A one-dimensional cluster A₂BC with contact forces

The real line holds two bosons A of mass 2, one particle B of mass 2 and one particle C of mass 1. H = Σpᵢ²/2mᵢ + Σgᵢⱼδ(xᵢ − xⱼ) over six pairs (ħ = 1), where g(AA) = −1, g(AB) = −4, g(AC) = −1 and g(BC) = −4. Is A₂BC stable, and where is the bottom E of its spectrum?

Decimal bounds, including those on the margin of stability, are rounded outwards (lower ones down, upper ones up). Percentages come from the printed bounds.

A pair of reduced mass μ has the cusp exp(−κ|x|), with κ = −μg: κ(AA) = 1 × 1 = 1, κ(AB) = 4 × 1 = 4, κ(AC) = 1 × 2/3 = 2/3 and κ(BC) = 4 × 2/3 = 8/3. So A₂ is bound at −½ × 1 × 1 = −1/2, AB is bound at −½ × 4 × 4 = −8, AC is bound at −½ × 2/3 × 1 = −1/3 and BC is bound at −½ × 8/3 × 4 = −16/3.

Hall–Post: the internal kinetic energy is the sum of the pairs' relative ones with weights (mᵢ + mⱼ)/7, and each weight divides that pair's energy. That gives E ≥ −(1/2)/(4/7) − 2 × 8/(4/7) − 2 × (1/3)/(3/7) − (16/3)/(3/7) = −343/8 = −42.8750.

Barta: E is at least the least Hψ/ψ of any positive ψ. The product ψ of the six cusps cancels every δ, and decays in each gap at the rate a = Σκ of the pairs spanning it. With vᵢ = −∂ᵢ ln ψ/mᵢ, the six orderings up to reflection have
ordering | a | v | Hψ/ψ = −Σ½mv² | probability
AABC | 17/3, 28/3, 4 | −17/6, −11/6, 8/3, 4 | −289/36 − 121/36 − 64/9 − 8 = −53/2 | 0.2325
AACB | 17/3, 28/3, 32/3 | −17/6, −11/6, −4/3, 16/3 | −289/36 − 121/36 − 8/9 − 256/9 = −733/18 | 0.0872
ABAC | 17/3, 25/3, 4 | −17/6, −4/3, 13/6, 4 | −289/36 − 16/9 − 169/36 − 8 = −45/2 | 0.2604
ABCA | 17/3, 25/3, 17/3 | −17/6, −4/3, 8/3, 17/6 | −289/36 − 16/9 − 32/9 − 289/36 = −385/18 | 0.1838
ACAB | 17/3, 25/3, 32/3 | −17/6, −8/3, −7/6, 16/3 | −289/36 − 32/9 − 49/36 − 256/9 = −745/18 | 0.0977
BAAC | 32/3, 25/3, 4 | −16/3, 7/6, 13/6, 4 | −256/9 − 49/36 − 169/36 − 8 = −85/2 | 0.1384
The least value, in BAAC, proves E ≥ −85/2 = −42.5000. The probabilities go as 1/Πa, and averaging with their unrounded values gives E ≤ −143425/4874 ≤ −29.4265.

The v need not be a gradient. Squaring ∂ᵢ + mᵢvᵢ proves E ≥ −max Σ½mv² whenever the separation speeds of two neighbours, before and after their exchange, add up to at least −2g: 2 for AA, 8 for AB, 2 for AC and 8 for BC. The optimum rounds to this, with v reversed and negated in mirror images.
ordering | v | Σ½mv²
AABC | −2.95, −1.95, 2.47, 4.83 | 30.27035
AACB | −2.53, −1.53, −1.05, 4.59 | 30.36115
ABAC | −3.68, −1.02, 2.56, 4.28 | 30.2956
ABCA | −3.76, −1.01, 2.99, 3.27 | 30.32065
ACAB | −2.63, −2.26, −0.74, 4.51 | 30.3584
BAAC | −4.48, 0.86, 1.86, 3.49 | 30.35965
In ABAC, for instance, AB has 2.66 + 5.34 = 8 with BAAC, BA has 3.58 + 4.42 = 8 with AABC and AC has 1.72 + 0.28 = 2 with ABCA. Hence E ≥ −30.36115.

For an upper bound, let the rate in a gap depend freely on the two groups that it separates: a = 6.3 for A–ABC, 9.8 for B–A₂C, 4.2 for C–A₂B, 9.4 for A₂–BC and 8.6 for AB–AC.
ordering | probability, rounded to sum to 1 | v | Σ½mv² | contacts Σga
AABC | 0.2262 | −3.15, −1.55, 2.6, 4.2 | 27.91 | −6.3 − 37.6 − 16.8 = −60.7
AACB | 0.0969 | −3.15, −1.55, −0.4, 4.9 | 36.42 | −6.3 − 9.4 − 39.2 = −54.9
ABAC | 0.2472 | −3.15, −1.15, 2.2, 4.2 | 24.91 | −25.2 − 34.4 − 4.2 = −63.8
ABCA | 0.1648 | −3.15, −1.15, 2.3, 3.15 | 23.81 | −25.2 − 34.4 − 6.3 = −65.9
ACAB | 0.1060 | −3.15, −2.3, −0.6, 4.9 | 36.94 | −6.3 − 8.6 − 39.2 = −54.1
BAAC | 0.1589 | −4.9, 0.6, 2.2, 4.2 | 38.03 | −39.2 − 8.6 − 4.2 = −52
The unrounded entries give E ≤ −29.7994, and sums of 3, 8 and 24 such functions, with identical particles told apart and then symmetrized, give −29.8648, −29.9526 and −29.9879 (1.2 s).

Against E ≤ −29.9879, relative gaps are 43% for Hall–Post, 42% for Barta and 1.1% for the unrounded v, whose bound is −30.3206 (10 ms). Uncertified, the optimum's multipliers (and the trial state) give probability 0.223 (0.239) to ABAC, 0.214 (0.221) to AABC and 0.183 (0.167) to BAAC, the trial state's three likeliest orderings, while ⟨δ⟩ is 3.15 (3.30) for AA, 4.83 (4.74) for AB, 2.51 (2.59) for AC and 3.46 (3.39) for BC.

The same bound on the fragments gives thresholds of at least −19.6771 for C + A₂B, at least −15.8532 for A + ABC, −25/3 for AB + AC, −35/6 for A₂ + BC and at least −1.5496 for B + A₂C. So A₂BC is stable, by at least 10.3108, or about 34% of |E|.